A waveguide of width 3 with two bulges

x | 0 | 4 | 6 | 12 | 16 | 18 | 24 | 30 | 32 | 35
ceiling | 3 | 2 | 3 | 4 | 2 | 5 | 4 | 4 | 1 | 3
floor | 0 | 0 | 0 | 0 | 0 | 0 | 0 | 0 | 0 | 0

Two hard walls run straight between these heights, and level beyond them. Bound the eigenvalues λₙ of −∇² below the continuum.

Bounds are rounded outwards (lower ones down, upper ones up), and all levels with the potential V are rounded down. Gaps and percentages come from the printed numbers.

The continuum's edge is π²/9 = 1.096623. A cross-section of width w costs at least V = π²/w², so the lowest level of −f″ + Vf is a lower bound. Trial states f(x) times the local transverse ground state instead see W = V + (π²(a² + ab + b²)/3 + (a − b)²/4)/w², where a and b are the floor's and ceiling's slopes. So every level of −f″ + Wf is an upper bound (Born–Huang).

x | w | a, b | Ww²
0 to 4 | 3 to 2 | 0, −1/4 | 49π²/48 + 1/64 = 10.09
4 to 6 | 2 to 3 | 0, 1/2 | 13π²/12 + 1/16 = 10.75
6 to 12 | 3 to 4 | 0, 1/6 | 109π²/108 + 1/144 = 9.968
12 to 16 | 4 to 2 | 0, −1/2 | 13π²/12 + 1/16 = 10.75
16 to 18 | 2 to 5 | 0, 3/2 | 7π²/4 + 9/16 = 17.83
18 to 24 | 5 to 4 | 0, −1/6 | 109π²/108 + 1/144 = 9.968
24 to 30 | 4 | 0, 0 | π² = 9.870
30 to 32 | 4 to 1 | 0, −3/2 | 7π²/4 + 9/16 = 17.83
32 to 35 | 1 to 3 | 0, 2/3 | 31π²/27 + 1/9 = 11.44

At the energy edge − κ², the solution that decays on the left starts with f′/f = κ. By Sturm, a level lies lower exactly if f has a node or ends with f′/f < −κ. In unit steps, integrate with each step's least V at κ = 0.75, and with its largest W at κ = 0.68. The integration carries unrounded values.

to x | w there | least V | f′/f | largest W | f′/f
1 | 11/4 | 1.097 | 0.750 | 1.334 | 0.805
2 | 5/2 | 1.305 | 0.855 | 1.615 | 0.962
3 | 9/4 | 1.579 | 0.999 | 1.993 | 1.144
4 | 2 | 1.950 | 1.171 | 2.523 | 1.358
5 | 5/2 | 1.579 | 1.040 | 2.689 | 1.429
6 | 3 | 1.097 | 0.806 | 1.721 | 1.084
7 | 19/6 | 0.984 | 0.704 | 1.108 | 0.770
8 | 10/3 | 0.888 | 0.626 | 0.994 | 0.647
9 | 7/2 | 0.806 | 0.556 | 0.897 | 0.557
10 | 11/3 | 0.734 | 0.489 | 0.814 | 0.476
11 | 23/6 | 0.672 | 0.423 | 0.741 | 0.397
12 | 4 | 0.617 | 0.357 | 0.678 | 0.317
13 | 7/2 | 0.617 | 0.324 | 0.878 | 0.419
14 | 3 | 0.806 | 0.442 | 1.195 | 0.660
15 | 5/2 | 1.097 | 0.668 | 1.721 | 0.986
16 | 2 | 1.579 | 0.968 | 2.689 | 1.403
17 | 7/2 | 0.806 | 0.645 | 4.459 | 1.943
18 | 5 | 0.395 | 0.297 | 1.456 | 1.021
19 | 29/6 | 0.395 | 0.115 | 0.427 | 0.380
20 | 14/3 | 0.422 | −0.001 | 0.458 | 0.137
21 | 9/2 | 0.453 | −0.084 | 0.492 | −0.010
22 | 13/3 | 0.487 | −0.144 | 0.531 | −0.119
23 | 25/6 | 0.526 | −0.178 | 0.574 | −0.205
24 | 4 | 0.568 | −0.175 | 0.623 | −0.272
25 | 4 | 0.617 | −0.113 | 0.617 | −0.399
26 | 4 | 0.617 | −0.037 | 0.617 | −0.696
27 | 4 | 0.617 | 0.045 | 0.617 | −2.384
28 | 4 | 0.617 | 0.120 | 0.617 | node
29 | 4 | 0.617 | 0.180 | 0.617 | –
30 | 4 | 0.617 | 0.222 | 0.617 | –
31 | 5/2 | 0.617 | 0.249 | 2.853 | –
32 | 1 | 1.579 | 0.873 | 17.834 | –
33 | 5/3 | 3.553 | 1.702 | 11.443 | –
34 | 7/3 | 1.813 | 1.179 | 4.119 | –
35 | 3 | 1.097 | 0.828 | 2.102 | –

The first ends above −0.75 with no node, so no level is below 0.5341. The second has a node, so λ₁ ≤ 0.6343. These and finer steps give these levels, where with V only the first is a bound:

step | levels with V | with W
1 | 0.5407, 0.6980, 0.7943, 0.8636, 1.0829 | 0.6201, 0.7764, 0.9252, 1.0441
1/4 | 0.5636, 0.7170, 0.8308, 0.9068 | 0.6002, 0.7562, 0.8797, 0.9987
1/32 | 0.5704, 0.7226, 0.8424, 0.9201 | 0.5948, 0.7514, 0.8677, 0.9876

Cutting off a lead 1.5 widths down with a Robin wall of coefficient κ leaves a tail that costs at least its threshold minus κ². So λₙ is at least the smaller of that and the cut region's n-th level, which finite elements bound by Lehmann–Goerisch. The same functions, with tails that decay at the rate κ, give upper bounds. Binding is the edge minus the upper bound.

n | κ | lower | upper | binding/edge | gap/binding
1 | 0.7124 | 0.588933 | 0.588934 | 46.3% | 0.00020%
2 | 0.5936 | 0.744118 | 0.744119 | 32.1% | 0.00028%
3 | 0.4855 | 0.860829 | 0.860831 | 21.5% | 0.00085%
4 | 0.3553 | 0.970326 | 0.970328 | 11.5% | 0.0016%

Neumann cuts at x = 0 and 35 leave level 5 at or above 1.214, so exactly four levels lie below the edge. Of the binding energies of the first four, in steps of 1/32, V gives 104%, 106%, 108% and 140%, and W gives 99%, 98%, 97% and 86%.